Is there a gap in a four-state chain with the moves 02 ↔ 11, 13 ↔ 22, 21 ↔ 30 and 23 ↔ 32?

Each site of an infinite chain has the states |0⟩, |1⟩, |2⟩, |3⟩, and H = Σhᵢ, where hᵢ acts on 2 consecutive sites as P₁ + P₂ + P₃ + P₄ + P₅, with orthogonal projectors on
P₁: 3|02⟩ − 2|11⟩
P₂: |13⟩ − |22⟩
P₃: |21⟩ − |30⟩
P₄: |23⟩ + |32⟩
P₅: the span of |20⟩, |31⟩, |33⟩
Bound Δ, the infimum of the positive spectrum over all finite defects and domain walls between zero-energy states.

All bounds are rounded outwards (lower ones down, upper ones up). The percentage width comes from the printed bounds, as does the percentage after “at least”, which is rounded down.

The moves conserve the count N(1) + 2N(2) + 3N(3). Up to period 3, the repeating patterns on which no term acts are 0, 01 and 001.

Upper bounds. H maps a finite defect in such patterns only to other shapes and positions of it, and any positive level among these is at least Δ. A search of hundreds of defects for low levels gave these examples:
- …000 2012 000… and …000 11012 000… form a closed class, which stays in place. On it 13H = [[35,−6], [−6,17]]. Here the lowest level is (26 − 3√13)/13 ≤ 1.168.
- …000 2 000… and …000 11 000… form a closed class, which stays in place. On it 13H = [[22,−6], [−6,4]]. Here the lowest level is (13 − 3√13)/13 ≤ 0.1680.
- …000 3 000…, …000 21 000…, …000 111 000… and …000 102 000… form a closed class, which stays in place. On it 26H = [[13,−13,0,0], [−13,31,−12,0], [0,−12,16,−12], [0,0,−12,44]]. Here the lowest level is at most 0.0770727, a root of 338x⁴ − 1352x³ + 1645x² − 586x + 36.

On 3 sites, h₁+h₂ splits the strings on which it acts into connected classes. Those with the lowest nonzero levels are:
020 110: [[22,−6], [−6,4]]/13, characteristic polynomial 13x² − 26x + 4, eigenvalues (13 − 3√13)/13, (13 + 3√13)/13
121 130 220: [[1,−1,0], [−1,2,−1], [0,−1,3]]/2, characteristic polynomial (x − 1)(4x² − 8x + 1), eigenvalues (2 − √3)/2, 1, (2 + √3)/2
123 132 213 222 303: [[1,1,0,0,0], [1,2,0,−1,0], [0,0,2,−1,−1], [0,−1,−1,2,0], [0,0,−1,0,1]]/2, characteristic polynomial x(4x² − 6x + 1)(4x² − 10x + 5), eigenvalues 0, (3 − √5)/4, (5 − √5)/4, (3 + √5)/4, (5 + √5)/4
133 223 232 313 322: [[3,−1,0,0,0], [−1,2,1,0,0], [0,1,2,0,1], [0,0,0,3,−1], [0,0,1,−1,2]]/2, characteristic polynomial (x − 2)(4x² − 6x + 1)(4x² − 10x + 5), eigenvalues (3 − √5)/4, (5 − √5)/4, (3 + √5)/4, (5 + √5)/4, …
202 211 301: [[44,−12,0], [−12,21,−13], [0,−13,13]]/26, characteristic polynomial (x − 1)(13x² − 26x + 2), eigenvalues (13 − √143)/13, 1, (13 + √143)/13
212 302 311: [[13,−13,0], [−13,31,−12], [0,−12,34]]/26, characteristic polynomial (x − 1)(26x² − 52x + 9), eigenvalues (26 − √442)/26, 1, (26 + √442)/26

Lower bounds. Let εₘ be the least nonzero level of m consecutive terms with open ends. Terms more than 1 apart commute, so their products are ≥ 0, and ‖h‖ ≤ 1. Squaring the block and adding its translates, as Knabe did, then gives Δ ≥ (mεₘ − 1)/(m − 1), which no length below makes positive. More flexibly, a semidefinite program makes Σᵢⱼhᵢhⱼ/(m − |i − j|) − γΣhᵢ/m + Y⊗1 − 1⊗Y ≥ 0 on the block, where Y acts on the excited states of m − 1 terms, within each class of strings that they connect. Over all translates Y cancels and only distant products are missing, so H² ≥ γH and Δ ≥ γ.
m | largest matrix | εₘ ≥ | in the class of | unknowns in Y | γ | seconds
2 | 5 | 0.0801 | 202 | 7 | fails (≈ −0.73) | 0.05
3 | 18 | 0.0311 | 0202 | 95 | fails (≈ −0.14) | 0.2
4 | 63 | 0.0311 | 00202 | 978 | 0.0770726 | 1
5 | 223 | 0.0311 | 000202 | – | not run | 0.4

What mattered at m = 4. Each version of that inequality is limited by a worst block state (uncertified), whose products at distance 0, 1, … add up to about the best γ, in units of its energy. With Y = 0 it has ≈0, 19, 50, 31% of its energy on successive terms, whereas Y forces equal shares.
version | % of its energy in the leading parts of h | products by distance | γ
Y = 0 | P₁: 53, P₃: 35, P₅: 10, P₂: 2 | 1.000, −1.286, ≈0, ≈0 | none
no products beyond distance 1 | P₁: 51, P₅: 43, P₃: 6 | 1.000, −1.239 | none
full | P₁: 58, P₅: 36, P₃: 6 | 1.0000, −0.9229, ≈0, ≈0 | 0.0770726

So 0.0770726 ≤ Δ ≤ 0.0770727, a width of under 0.001% of the upper bound. The level ε₅ ≤ 0.0312, with ≈0, ≈0, 18, 57, 25% of its energy on successive terms (averaged over its degenerate states), lies at least 59% below Δ: the ends put it inside the bulk gap.